Effective mass along ∇z from the ground state's density, in a hexagonal lattice with space group P3̄1c

In the infinite continuum, H = −∇² + (∇²√ρ)/√ρ has ground state √ρ, where

ρ = 1 − 0.25 C₁ − 0.3 C₂
C₁ = [sin x − sin y − sin(x − y)] sin z
C₂ = cos(2x − y + 2z) + cos(x − 2y − 2z) + cos(x + y − 2z)

The coordinates are the phases of the reciprocal basis vectors, in which ∇² = ∂x² + ∂x∂y + ∂y² + 0.25∂z². For small k along ∇z the lowest band is φ|k|². Bound φ = m/m*, which is also a mean-field condensate's superfluid fraction at this density.

Bounds and percentage ranges are rounded outwards (lower limits down, upper ones up). Percentages come from the printed numbers.

For periodic u, the state √ρ exp(iκ(z + u)) has energy κ²J, where J = ⟨ρ|∇(z + u)|²⟩ is a mean over the cell. The best u is exact to order κ², so φ = min J/0.25. Subdividing the cell proves 0.04 ≤ ρ ≤ 2.55, so φ ≥ 0.04. By Cauchy–Schwarz, any conserved current also gives a lower bound. A uniform one gives φ ≥ 1/⟨1/ρ⟩ ≥ 0.74, and straight streamlines (Leggett) the mean of each line's harmonic mean, φ ≥ 0.78. At fixed z, ρ averages to 1, so no u(z) improves on φ ≤ 1.

Any u has a residual r = ∇·ρ∇(z + u), and correcting it would lower J by exactly ⟨r (−∇·ρ∇)⁻¹ r⟩. Replacing ρ there by its extremes puts the minimum between J − R/0.04 and J − R/2.55, where R = ⟨r (−∇²)⁻¹ r⟩. These 13 waves are needed, with −∇²f = tf:

wave | t | mean square
f₁ = [sin x − sin y − sin(x − y)] cos z | 1.25 | 3/4
f₂ = sin(2x − y + 2z) − sin(x − 2y − 2z) − sin(x + y − 2z) | 4 | 3/2
f₃ = sin 2z | 1 | 1/2
f₄ = [cos x + cos y + cos(x − y)] sin 2z | 2 | 3/4
f₅ = [sin x − sin y − sin(x − y)] cos 3z | 3.25 | 3/4
f₆ = sin(2x − y − 2z) − sin(x − 2y + 2z) − sin(x + y + 2z) | 4 | 3/2
f₇ = [sin 2x − sin 2y − sin(2x − 2y)] cos z | 4.25 | 3/4
f₈ = [cos 2x + cos 2y + cos(2x − 2y)] sin 2z | 5 | 3/4
f₉ = [sin 2x − sin 2y − sin(2x − 2y)] cos 3z | 6.25 | 3/4
f₁₀ = sin(2x − y − 4z) − sin(x − 2y + 4z) − sin(x + y + 4z) | 7 | 3/2
f₁₁ = sin(3x − 2y + z) − sin(3x − y + z) + sin(2x − 3y − z) − sin(2x + y − z) − sin(x − 3y − z) + sin(x + 2y − z) | 7.25 | 3
f₁₂ = sin(3x − 2y + 3z) − sin(3x − y + 3z) + sin(2x − 3y − 3z) − sin(2x + y − 3z) − sin(x − 3y − 3z) + sin(x + 2y − 3z) | 9.25 | 3
f₁₃ = sin(4x − 2y + 4z) − sin(2x − 4y − 4z) − sin(2x + 2y − 4z) | 16 | 3/2

∇z·∇C₁ = 0.25 f₁ and ∇z·∇C₂ = −0.5 f₂. So u = 0 has r = −0.0625 f₁ + 0.15 f₂ and R = 0.0625²×(3/4)/1.25 + 0.15²×(3/2)/4 ≈ 0.010781, giving −0.079 ≤ φ ≤ 0.984, which gains nothing from below. Next vary u in f₁ and f₂.

−∇·(C₁∇f₁) = (1/2) f₂ + (3/8) f₃ − (1/2) f₄ − (1/2) f₆ − (5/8) f₈
−∇·(C₂∇f₁) = −(3/8) f₁ + (1/8) f₅ − (3/8) f₇ − (7/8) f₉ − (9/16) f₁₁ − (13/16) f₁₂
−∇·(C₁∇f₂) = f₁ − (3/2) f₅ − (7/4) f₇ + (9/4) f₉ − (5/4) f₁₁ + (3/2) f₁₂
−∇·(C₂∇f₂) = −(7/2) f₁₀ + 4 f₁₃

With coefficients c₁ and c₂, J = 0.25 + 0.09375 c₁ − 0.45 c₂ + 1.021875 c₁² − 0.375 c₁c₂ + 6 c₂². Near its minimum, u = −0.039 f₁ + 0.036 f₂ has J ≈ 0.2400 and
r = −0.0003625 f₁ + 0.001125 f₂ − 0.00365625 f₃ + 0.004875 f₄ − 0.0149625 f₅ + 0.004875 f₆ − 0.0113625 f₇ + 0.00609375 f₈ + 0.0304875 f₉ − 0.0378 f₁₀ − 0.00466875 f₁₁ + 0.02300625 f₁₂ + 0.0432 f₁₃.
Then R ≈ 0.000878 (its largest parts being 35% from f₁₀, 20% from f₁₃ and 20% from f₁₂), so 0.872 ≤ φ ≤ 0.959. The best u has the symmetry of ∇z·∇ρ, and all such waves up to a cutoff give:

symmetrized waves in u | J/0.25 ≤ | φ ≥ | φ ≤ | width/(1 − φ) | time
8 with t ≤ 4 | 0.960 | 0.880 | 0.959 | 178% | 1 ms
18 with t ≤ 7.25 | 0.958 | 0.913 | 0.958 | 101% | 5 ms
44 with t ≤ 13.25 | 0.957 | 0.936 | 0.957 | 47% | 1 ms
101 with t ≤ 25 | 0.9559 | 0.9525 | 0.9559 | 7.7% | 6 ms
228 with t ≤ 43 | 0.95566 | 0.95520 | 0.95565 | 1.0% | 5 ms
482 with t ≤ 70.25 | 0.955623 | 0.955540 | 0.955622 | 0.18% | 27 ms

So 1.046438 ≤ m*/m ≤ 1.046529. The table's percentages take 1 − φ as 0.044378. Second order in ρ − 1 gives 1 − 0.010781/0.25, which is provably too high, by 2.8% to 3.1% of 1 − φ. Along ∇x, φ lies in [0.9220, 0.9266], so that direction is heavier.

Changing the modulation gives:

ρ | second order | certified φ
1 − 0.125 C₁ − 0.15 C₂ | 0.9892 | [0.9894, 0.9895]
1 + 0.125 C₁ + 0.15 C₂ | 0.9892 | [0.9883, 0.9884]
1 − 0.3 C₂ | 0.9663 | [0.9635, 0.9636]
1 − 0.25 C₁ | 0.9906 | [0.9903, 0.9904]